Certifying the spin gap of a complete bipartite graph of 2 and 4 sites in the extended Hubbard model

The six sites have one orbital each, and the eight bonds are 2–3, 1–3, 1–4, 1–5, 1–6, 2–4, 2–5 and 2–6. The Hamiltonian is H = −t Σ hᵢⱼ + U Σ nᵢ↑nᵢ↓ + V Σ (nᵢ − 1)(nⱼ − 1), where hᵢⱼ = Σσ (c†ᵢσ cⱼσ + h.c.) hops along a bond. Here t = 1, U = 8 and V = 1.5 on the bonds, so energies are in units of t.

For five electrons in this finite lattice model, E(S) is the lowest energy with total spin S. Which spin lies lowest, and by how much?

Bounds are rounded outwards (lower ones down, upper ones up). Gaps and ratios come from the rounded numbers.

The one-electron levels are ±2.828 and 0 (four times), so five free electrons leave an open shell, with three in the four orbitals at 0.

S | multiplets | free electrons | E(S) ≤ (numerical eigenvector)
1/2 | 210 | −5.66 | −3.5536
3/2 | 84 | −5.66 | −3.5603
5/2 | 6 | −2.83 | −2.8284

The trial states suggest Δ = E(1/2) − E(3/2) ≈ 0.0067, but a positive lower bound on Δ needs a lower bound on E(1/2) above −3.5603. We minimize ⟨H⟩ over moments for which ⟨A†B⟩ is a positive semidefinite matrix, and verify the dual solution in interval arithmetic. The sector enters as ⟨A†Z⟩ = 0 for Z = Σnᵢ − 5 and the total Sᶻ − S and S⁺, which annihilate a multiplet's top state. Operators that lead to an impossible sector are set to annihilate the state. Moments are averaged over the 48 permutations of the sites that preserve H. Rung 0 draws A and B from 1, cᵢσ, nᵢ, nᵢ↑nᵢ↓, cᵢ↑cᵢ↓ and the spins Sᵢ, and each later rung adds a family, all together with adjoints, spin-rotated images and i ↔ j.

rung | added | moments | seconds | E(1/2) ≥ | E(3/2) ≥ | Δ ≥ | Δ ≤
0 | – | 39 and 39 | 0.09 | −6.7819 | −6.7703 | −3.2216 | 3.2167
1 | nᵢ↓cᵢ↑ on the 6 sites | 53 and 53 | 0.09 | −5.7762 | −5.2018 | −2.2159 | 1.6482
2 | c†c and cc on all 15 pairs (the D, Q and G conditions) | 106 and 106 | 0.3 | −4.1672 | −3.6800 | −0.6069 | 0.1264
3 | Sᶻᵢcⱼ↑ + S⁻ᵢcⱼ↓ on the 8 bonds | 128 and 128 | 0.3 | −4.1440 | −3.6800 | −0.5837 | 0.1264
4 | nᵢcⱼ↑ on the 8 bonds | 164 and 164 | 0.6 | −4.0213 | −3.6565 | −0.4610 | 0.1029
5 | c†ⱼ↓cᵢ↑cᵢ↓ on the 8 bonds | 202 and 202 | 0.8 | −3.9757 | −3.6266 | −0.4154 | 0.0730
6 | Sᶻᵢcₖ↑ + S⁻ᵢcₖ↓ on the 7 pairs i, k two bonds apart | 228 and 228 | 1.0 | −3.9316 | −3.5811 | −0.3713 | 0.0275
7 | the spin-½ parts of c†cc, one factor per site, on the 16 connected triples | 305 and 305 | 4.4 | −3.6925 | −3.5604 | −0.1322 | 0.0068

No rung proves Δ > 0: the last leaves 0.1389 between the bounds on E(1/2), which is 21 times the expected gap. Here the sectors are small enough for verified Cholesky factorizations of H − E. With the numerical eigenvectors they give −3.5537 ≤ E(1/2) ≤ −3.5536 and −3.5604 ≤ E(3/2) ≤ −3.5603, so 0.0066 ≤ Δ ≤ 0.0068. They also give E(S) ≥ −2.8285 for every remaining spin, so the ground state is a quartet. The differences of each rung's two lower bounds, −0.5744, −0.4872, −0.4640, −0.3648, −0.3491, −0.3505 and −0.1321 from rung 1 on, are only estimates, and rungs 1, 2, 3, 4, 5, 6 and 7 have the sign opposite to the trial states'.

Fixing Sᶻ = 1/2 alone could never prove this order, since the quartet has such a component too. At rung 7 the bound with no condition on the spin is −3.7275, against −3.6925 for S = 1/2.

Some uncertified moments at rung 7, beside the symmetry-averaged trial states', are:

moment | S = 1/2, optimum | S = 1/2, trial | S = 3/2, optimum | S = 3/2, trial
⟨Sᶻ₁⟩ | 0.086 | 0.291 | −0.073 | −0.073
⟨Sᶻ₃⟩ | 0.082 | −0.021 | 0.412 | 0.412
⟨h₁₃⟩ | 0.552 | 0.548 | 0.569 | 0.569
electrons per orbital at −2.828 | 1.665 | 1.630 | 1.733 | 1.733
electrons per orbital at 0.000 | 0.808 | 0.822 | 0.786 | 0.786
electrons per orbital at 2.828 | 0.102 | 0.081 | 0.124 | 0.124

For other values of V the first rungs give these lower bounds on Δ.

V | E(3/2) ≤ | E(1/2) ≤ | difference | rung 1 | rung 2 | rung 3 | rung 4 | rung 5 | rung 6 | rung 7
0 | −3.325 | −3.350 | −0.025 | −1.154 | −0.428 | −0.311 | −0.297 | −0.278 | −0.224 | −0.084
1 | −3.466 | −3.472 | −0.006 | −1.841 | −0.538 | −0.484 | −0.375 | −0.341 | −0.297 | −0.105
2 | −3.675 | −3.654 | 0.021 | −2.658 | −0.693 | −0.685 | −0.582 | −0.537 | −0.491 | −0.186
4 | −4.521 | −9.729 | −5.208 | −7.087 | −5.302 | −5.293 | −5.227 | −5.220 | −5.214 | −5.209
8 | −9.562 | −32.639 | −23.077 | −23.486 | −23.080 | −23.079 | −23.078 | −23.078 | −23.078 | −23.078